Density-matrix conditions for a seven-site cluster with 15 bonds in the Hubbard model

The seven sites have one orbital each, and the 15 bonds are 1–2–…–7, 1–3, 1–4, 1–5, 2–4, 2–5, 3–5, 4–6, 4–7 and 5–7. The Hamiltonian is H = −t Σ hᵢⱼ + U Σ nᵢ↑nᵢ↓, where hᵢⱼ = Σσ (c†ᵢσ cⱼσ + h.c.) hops along a bond. Here t = 1 and U = 3, so energies are in units of t.

We bound E₀, the lowest energy of this finite lattice model with six electrons and any spin, by minimizing ⟨H⟩ under conditions that every two-electron density matrix obeys. The dual solutions are verified in interval arithmetic.

Bounds are rounded outwards (lower ones down, upper ones up). Gaps, gains and their percentages come from the printed numbers, and those marked ≤ are rounded up.

The one-electron levels are −4.519, −1.391, 1 (four times) and 1.910, so six free electrons leave an open shell, with two in the four orbitals at 1. The best determinant found, which breaks spin symmetry with |n↑ − n↓| up to 0.68, gives E₀ ≤ −6.803 and a Lanczos vector of spin 0 over 1225 determinants gives E₀ ≤ −7.312, a correlation energy of 0.509.

Averaged over spin rotations and the 24 permutations of the sites that preserve H, the one- and two-electron density matrices have 107 distinct entries, which fix ⟨H⟩ and are tied by ⟨Σnᵢ⟩ = 6 and ⟨c†c(Σnᵢ − 6)⟩ = 0. Condition D asks for ⟨A†A⟩ ≥ 0 for every combination A of products cc, which gives blocks of 28 singlet and 21 triplet pairs. Alone, it lets all 15 electron pairs take the ground state of two electrons with the one-body terms divided by 5. That energy is at least −1.5971 for a singlet and −1.1820 for a triplet, so E₀ ≥ 15×(−1.5971) = −23.9565. This puts 5.65 electrons in one orbital.

Q does the same for c†c†, and G for c†c less a constant, with 49 charge and 49 spin operators. T1 and T2 ask for ⟨A†A + AA†⟩ ≥ 0 with A made of ccc or of c†cc, in which three-electron terms cancel; T2 has 343 spin-½ and 147 spin-3/2 operators. Symmetry splits the blocks further.

conditions | largest block | seconds | E₀ ≥ | gap/correlation energy
DQ | 13 | 0.04 | −8.485 | 230%
DG | 19 | 0.06 | −7.764 | 89%
DQG | 19 | 0.08 | −7.727 | 82%
DQG + T1 | 32 | 0.1 | −7.586 | 54%
DQG + T2 terms within a bond | 37 | 0.1 | −7.727 | 82%
DQG + T2 terms on any two sites | 49 | 0.2 | −7.716 | 79%
DQG + T1 + T2 | 100 | 0.6 | −7.484 | 34%

The optima found violate the missing conditions by these lowest eigenvalues, for A with a unit vector of coefficients over distinct products of spin orbitals.

optimum | Q (singlet, triplet) | G (charge, spin) | T1 (spin ½, 3/2) | T2 (spin ½, 3/2)
D | −1.9, −1.9 | −0.98, −11 | −1.9, −1.9 | −11, −11
DQ | imposed | −0.18, −0.23 | −0.078, −0.054 | −0.32, −0.28
DG | −0.025, −0.0069 | imposed | −0.032, −0.028 | −0.044, −0.031
DQG | imposed | imposed | −0.023, −0.022 | −0.038, −0.033
DQG + T1 | imposed | imposed | imposed | −0.018, −0.023

A most violated T2 operator at the DQG optimum has 0.2%, 42.9% and 56.9% of its weight on one, two and three sites. Of the 0.243 that T1 and T2 gain together, T1 alone brings 58% and T2 within bonds 0%. Taking one block out of DQG lowers its unrounded bound by 0.367 for D's singlets, 0.235 for G's spin block, 0.038 for G's charge block and 0.033 for Q's singlets, and by under 0.001 for D's triplets or Q's triplets. Some of the uncertified optimal moments compare with the symmetry-averaged trial state's as follows.

moment | DQ | DQG | all five | trial state
⟨n₁⟩ | 0.873 | 0.867 | 0.876 | 0.860
⟨n₄⟩ | 0.845 | 0.871 | 0.878 | 0.935
⟨n₆⟩ | 0.845 | 0.828 | 0.808 | 0.775
⟨n₁↑n₁↓⟩ | 0.027 | 0.057 | 0.072 | 0.082
⟨n₄↑n₄↓⟩ | 0.031 | 0.065 | 0.082 | 0.107
⟨n₆↑n₆↓⟩ | 0.030 | 0.068 | 0.074 | 0.077
⟨h₁₂⟩ | 0.657 | 0.643 | 0.618 | 0.634
⟨h₁₄⟩ | 0.505 | 0.512 | 0.532 | 0.546
⟨h₄₅⟩ | 0.206 | 0.116 | 0.092 | −0.131
⟨h₄₆⟩ | 0.668 | 0.682 | 0.661 | 0.676
⟨h₆₇⟩ | 1.220 | 1.195 | 1.291 | 1.403
⟨S₁·S₂⟩ | −0.226 | −0.112 | −0.078 | −0.078
⟨S₁·S₄⟩ | −0.125 | −0.101 | −0.125 | −0.179
⟨S₄·S₅⟩ | 0.023 | 0.069 | 0.066 | 0.124
⟨S₄·S₆⟩ | −0.151 | −0.113 | −0.075 | −0.064
natural occupation 2 | 1.894 | 1.861 | 1.852 | 1.865
natural occupation 3 | 0.742 | 0.813 | 0.832 | 1.000
natural occupation 4 | 0.544 | 0.546 | 0.567 | 0.543
natural occupation 5 | 0.544 | 0.546 | 0.567 | 0.543

As the electron number N varies, the first three rungs give these lower bounds.

N | best determinant | trial spin | E₀ ≤ | DQ | DG | DQG | last gap/correlation energy
2 | −8.54969 | 0 | −8.64167 | −8.64168 | −8.64168 | −8.64168 | ≤0.02%
3 | −9.645 | 1/2 | −9.791 | −9.966 | −9.818 | −9.813 | 15%
4 | −10.049 | 0 | −10.454 | −10.859 | −10.494 | −10.486 | 7.9%
5 | −8.433 | 1/2 | −8.877 | −9.885 | −9.202 | −9.182 | 69%
6 | −6.803 | 0 | −7.312 | −8.485 | −7.764 | −7.727 | 82%
7 | −5.008 | 1/2 | −5.448 | −6.501 | −6.022 | −5.876 | 97%
8 | −3.033 | 1 | −3.241 | −3.766 | −3.729 | −3.433 | 92%